Four particles on a line with contact forces, of masses 1, 1, 1 and 4

In the 1D continuum (ħ = 1), four particles with masses 1, 1, 1 and 4 have
H = p₁²/2 + p₂²/2 + p₃²/2 + p₄²/8 − 2δ(x₁₂) − δ(x₁₃) − δ(x₂₃) − 2δ(x₃₄).
E is the bottom of the spectrum at zero total momentum, with no exchange symmetry imposed. Here xᵢⱼ = xᵢ − xⱼ.

Final and intermediate bounds are rounded outwards (lower ones down, upper ones up). Percentage gaps come from the printed bounds.

1. Pairs. If the momentum k is conjugate to a separation x, the lowest level of ak² − gδ(x) is −g²/(4a). A sum of such terms is at least the sum of their minima, and repulsions can be dropped. If each particle splits its kinetic energy equally among its attractive pairs, they get a = 1/2, 5/12, 5/12, 7/24, and E ≥ −(4/(1/2) + 2/(5/12) + 4/(7/24))/4 = −232/35 ≥ −6.629.

2. Local energy. The kinks of ψ = exp(−0.1(10|x₁₂| + 5|x₁₃| + 5|x₂₃| + 16|x₃₄|)) cancel every δ. With the particles in a given order, ψ decays along each gap at a rate that sums the coefficients across it. Let Q = Σ (change of rate at a particle)²/(its mass). With rates in units of 0.1, Hψ/ψ = −0.005Q. Up to symmetry the orders are
1234: rates 15, 10, 16; Q = 15² + 5² + 6² + 16²/4 = 350
1243: rates 15, 10, 26; Q = 15² + 5² + 16²/4 + 26² = 990
1324: rates 15, 31, 16; Q = 15² + 16² + 15² + 16²/4 = 770
1342: rates 15, 31, 15; Q = 15² + 16² + 16²/4 + 15² = 770
1423: rates 15, 31, 26; Q = 15² + 16²/4 + 5² + 26² = 990
3124: rates 26, 31, 16; Q = 26² + 5² + 15² + 16²/4 = 990
By Barta's inequality a worst order, 1243, gives E ≥ −0.005·990 = −4.95.

3. The same ψ as a trial state. An order's weight is its relative multiplicity (1 unless marked) over the product of its rates:
Σ weights = 1/2400 + 1/3900 + 1/7440 + 1/6975 + 1/12090 + 1/12896 = 1/900 ≤ 0.0011112,
Σ weights·Q = 350/2400 + 990/3900 + 770/7440 + 770/6975 + 990/12090 + 990/12896 = 139/180 ≥ 0.77222,
so E ≤ −0.005·0.77222/0.0011112 ≤ −3.474.

Result: −4.95 ≤ E ≤ −3.474. Relative to the trial state's total binding, 3.474, the gaps are 90.8% (equal shares) and 42.5% (local energy). Orders equivalent to 1243 hold 23.1% of ψ², and those equivalent to 1234, with the largest weight, hold 37.5%.

The same argument bounds each pair of fragments. Their largest Q add up to one of these values, each shown for one split:
234 and 1: 5² + 16²/4 + 21² = 530
124 and 3: 10² + 10² = 200
123 and 4: 15² + 15² = 450
34 and 12: 16² + 16²/4 + 10² + 10² = 520
24 and 13: 5² + 5² = 50
So the break-up threshold is at least −0.005·530 = −2.65, and the cluster is bound by at least 0.824.

Second case. Four particles with masses 1, 1, 1 and 4 have
H = p₁²/2 + p₂²/2 + p₃²/2 + p₄²/8 − 4δ(x₁₂) − 6δ(x₁₃) − 4δ(x₁₄) − 6δ(x₂₃) − 4δ(x₂₄) + δ(x₃₄).

1. Pairs. If each particle splits its kinetic energy equally among its attractive pairs, they get a = 1/3, 5/12, 11/48, 5/12, 11/48, and E ≥ −(16/(1/3) + 2·36/(5/12) + 2·16/(11/48))/4 = −4956/55 ≥ −90.11.

2. Local energy. The kinks of ψ = exp(−0.2(10|x₁₂| + 15|x₁₃| + 16|x₁₄| + 15|x₂₃| + 16|x₂₄| − 4|x₃₄|)) cancel every δ. With rates in units of 0.2, Hψ/ψ = −0.02Q. Up to symmetry the orders are
1234: rates 41, 62, 28; Q = 41² + 21² + 34² + 28²/4 = 3474
1243: rates 41, 62, 26; Q = 41² + 21² + 36²/4 + 26² = 3122
1324: rates 41, 37, 28; Q = 41² + 4² + 9² + 28²/4 = 1974
1342: rates 41, 37, 41; Q = 41² + 4² + 4²/4 + 41² = 3382
1423: rates 41, 37, 26; Q = 41² + 4²/4 + 11² + 26² = 2482
3124: rates 26, 37, 28; Q = 26² + 11² + 9² + 28²/4 = 1074
By Barta's inequality the worst order, 1234, gives E ≥ −0.02·3474 = −69.48.

3. The same ψ as a trial state.
Σ weights = 1/71176 + 1/66092 + 1/42476 + 1/62197 + 1/39442 + 1/26936 ≤ 0.00013128,
Σ weights·Q = 3474/71176 + 3122/66092 + 1974/42476 + 3382/62197 + 2482/39442 + 1074/26936 ≥ 0.29969,
so E ≤ −0.02·0.29969/0.00013128 ≤ −45.65.

Result: −69.48 ≤ E ≤ −45.65. Relative to the trial state's total binding, 45.65, the gaps are 97.4% (equal shares) and 52.2% (local energy). Orders equivalent to 1234 hold 10.7% of ψ², and those equivalent to 3124, with the largest weight, hold 28.3%.

The same argument bounds each pair of fragments. Their largest Q (0 for one without attraction) add up to one of these values, each shown for one split:
234 and 1: 31² + 19² + 12²/4 = 1358
124 and 3: 26² + 26² = 1352
123 and 4: 25² + 5² + 30² = 1550
34 and 12: 10² + 10² = 200
24 and 13: 16² + 16²/4 + 15² + 15² = 770
So the break-up threshold is at least −0.02·1550 = −31, and the cluster is bound by at least 14.65.